Relaxation rate of a facilitated spin chain

In equilibrium the sites of an infinite chain independently hold 0 or 1, with probabilities 1/5 and 4/5. Site i is redrawn at rate 1 if at least one of the sets {i − 1, i + 1}, {i − 1, i + 2}, {i − 1, i + 3} and {i + 1, i + 2} holds only 1's, and is frozen otherwise. Bound the generator's gap Δ.

All bounds are rounded outwards (lower ones down, upper ones up). The percentage width comes from the printed bounds, as does the percentage after “at least”, which is rounded down.

Minus the generator is H = Σhᵢ, where hᵢ = g(1 − average over site i), and the rate g depends on the context, which is written with a dot for that site. A site with 111 on its right is always mobile, so that string can spread to free any site, and only constants are invariant.

On 2 free sites (in parentheses) between fixed ones, the nonzero blocks of H are
0(00,01,10,11)110 (and 5 more with this spectrum): [[4,−4,0,0], [−1,5,0,−4], [0,0,4,−4], [0,−1,−1,2]]/5, characteristic polynomial x(x − 1)(5x² − 10x + 4), eigenvalues 0, (5 − √5)/5, 1, (5 + √5)/5
0(01,10,11)100 (and 2 more with this spectrum): [[4,0,−4], [0,4,−4], [−1,−1,2]]/5, eigenvalues 0, 4/5, 6/5
0(10,11)001 (and 3 more with this spectrum): [[4,−4], [−1,1]]/5, eigenvalues 0, 1
1(00,01,10,11)110 (and 1 more with this spectrum): [[8,−4,−4,0], [−1,5,0,−4], [−1,0,5,−4], [0,−1,−1,2]]/5, eigenvalues 0, 1 (×2), 2

On 3 free sites, the slowest blocks of H are
0(000,001,010,011,100,101,110,111)110 (and 1 more with this spectrum): [[4,−4,0,0,0,0,0,0], [−1,5,0,−4,0,0,0,0], [0,0,4,−4,0,0,0,0], [0,−1,−1,6,0,0,0,−4], [0,0,0,0,8,−4,−4,0], [0,0,0,0,−1,5,0,−4], [0,0,0,0,−1,0,5,−4], [0,0,0,−1,0,−1,−1,3]]/5, characteristic polynomial x(x − 1)²(625x⁵ − 3750x⁴ + 8375x³ − 8550x² + 3916x − 640), eigenvalues 0, 0.381, 0.623, 1 (×2), 1.21, …
1(000,001,010,011,100,101,110,111)100 (and 1 more with this spectrum): [[4,0,0,0,−4,0,0,0], [0,8,0,−4,0,−4,0,0], [0,0,8,−4,0,0,−4,0], [0,−1,−1,6,0,0,0,−4], [−1,0,0,0,5,0,−4,0], [0,−1,0,0,0,5,0,−4], [0,0,−1,0,−1,0,6,−4], [0,0,0,−1,0,−1,−1,3]]/5, characteristic polynomial x(x − 1)(625x⁶ − 5000x⁵ + 15975x⁴ − 25940x³ + 22400x² − 9640x + 1584), eigenvalues 0, 0.420, 0.852, 1, 1.14, …

A short certificate, checked exactly, is M = 0.04{h₁,h₂} + 0.19{h₂,h₃} + 0.44{h₃,h₄} + 0.33{h₄,h₅} + 0.28{h₁,h₃} + 0.47{h₂,h₄} + 0.25{h₃,h₅} + 0.5{h₁,h₄} + 0.5{h₂,h₅} + {h₁,h₅} + ΣᵢΣ_P aᵢ(P) Pᵢ ≥ 0, where h = ΣP, with one projector P for each context:
context | a₁, a₂, a₃, a₄, a₅ | 1 − Σa
0·110 | 0.1, 0.3, 0.15, 0.17, 0.15 | 0.13
0·111 | 0.05, 0.12, 0.25, 0.3, 0.15 | 0.13
1·001 | 0.25, 0.2, 0.15, 0.15, 0.12 | 0.13
1·010 | 0.03, 0.08, 0.2, 0.4, 0.16 | 0.13
1·011 | 0.08, 0.15, 0.2, 0.3, 0.14 | 0.13
1·100 | 0.01, 0.02, 0.35, 0.39, 0.1 | 0.13
1·101 | 0, −0.1, 0.4, 0.4, 0.17 | 0.13
1·110 | 0.05, 0.05, 0.3, 0.4, 0.07 | 0.13
1·111 | 0, 0.05, 0.3, 0.4, 0.12 | 0.13
The anticommutators have total weight 1 at each distance up to 4, as in H², and farther terms commute and have products ≥ 0. So the translates of M add up to at most H² − 0.13H, and Δ ≥ 0.13.

Upper bounds. A test function Σₓe^(ikx)uₓ gives Δ ≤ f/S, its Dirichlet form over its variance, per site. Below, [w] is 1 where the string w occurs and 0 elsewhere. For u = [000000] at k = 0, f sums probability × rate × |change|² over one direction of each move that contributes: 00000(1→0)11 64/390625 × 1/5 × 1. S is the Fourier sum of the covariances at all distances, and both come from unrounded values. The best few distinct bounds from each length of string, with k the best multiple of π/2 or π/3 for each u:
u | mean | covariance at distance 0, 1, … | k | S | f | Δ ≤
[0] | 1/5 | 4/25 | 0 | 4/25 | 2304/15625 | 576/625
[00] | 1/25 | 24/625, 4/625 | 0 | 32/625 | 704/15625 | 22/25
[01] | 4/25 | 84/625, −16/625 | π | 116/625 | 576/3125 | 144/145
[000] | 1/125 | 124/15625, 24/15625, 4/15625 | 0 | 36/3125 | 128/15625 | 32/45
[101] | 16/125 | 0.112, −256/15625, 64/15625 | π | 2384/15625 | 2176/15625 | 136/149
[0000] | 1/625 | 0.00160, 0.000317, 24/390625, 4/390625 | 0 | 928/390625 | 64/78125 | 10/29
[00000] | 1/3125 | 0.000320, 0.0000639, 0.0000127, 2.46×10⁻⁶, … | 0 | 0.000479 | 64/390625 | 0.343
[000000] | 1/15625 | 0.0000640, 0.0000128, 2.56×10⁻⁶, 5.08×10⁻⁷, … | 0 | 23424/244140625 | 64/1953125 | 125/366
Optimizing u on 2, 3, 7, 9 sites (2, 4, 64, 256 parameters, 0.4 s) gives Δ ≤ 0.818, 0.629, 0.225, 0.207 at k = 0.

Lower bounds. Let εₘ be the least nonzero level of m consecutive terms with the worst fixed boundary. Terms more than 3 apart commute, so their products are ≥ 0, and ‖h‖ ≤ 1. Squaring the block and adding its translates, as Knabe did, then gives Δ ≥ (mεₘ − 3²)/(m − 3), which no length below makes positive. More flexibly, a semidefinite program makes Σᵢⱼhᵢhⱼ/(m − |i − j|) − γΣhᵢ/m + Y⊗1 − 1⊗Y ≥ 0 on the block, where Y acts on the excited states of m − 1 terms, within each class of strings that they connect. Over all translates Y cancels and only distant products are missing, so H² ≥ γH and Δ ≥ γ.
m | largest matrix | εₘ ≥ | that boundary | unknowns in Y | γ | seconds
4 | 16 | 0.3016 | 0…110 | 317 | 0.174 | 0.3
5 | 32 | 0.2611 | 0…110 | 1419 | 0.177 | 2
6 | 64 | 0.2379 | 0…110 | 5915 | 0.178 | 42
7 | 128 | 0.2235 | 0…110 | – | not run | 0.08
8 | 256 | 0.2138 | 0…110 | – | not run | 0.3

What mattered at m = 5. Each version of that inequality is limited by a worst block state (uncertified), whose products at distance 0, 1, … add up to about the best γ, in units of its energy. With Y = 0 it has 15, 33, 30, 13, 9% of its energy on successive terms (averaged over degenerate states), whereas Y forces equal shares.
version | % of its energy in the leading contexts | products by distance | γ
Y = 0 | 0·111: 74, 1·111: 12, 0·110: 7, 1·110: 4, the rest: 3 | 1.000, −0.521, −0.518, 0.014, 0.0003 | none
no products beyond distance 3 | 0·111: 79, 0·110: 12, 1·111: 4, 1·011: 1, the rest: 4 | 1.000, −0.583, −0.245, 0.003 | 0.175
full | 0·111: 79, 0·110: 12, 1·111: 4, 1·011: 1, the rest: 4 | 1.000, −0.586, −0.243, 0.006, 0.001 | 0.177

So 0.178 ≤ Δ ≤ 0.207, a width of 14% of the upper bound. The level ε₈ exceeds Δ by at least 3.2%.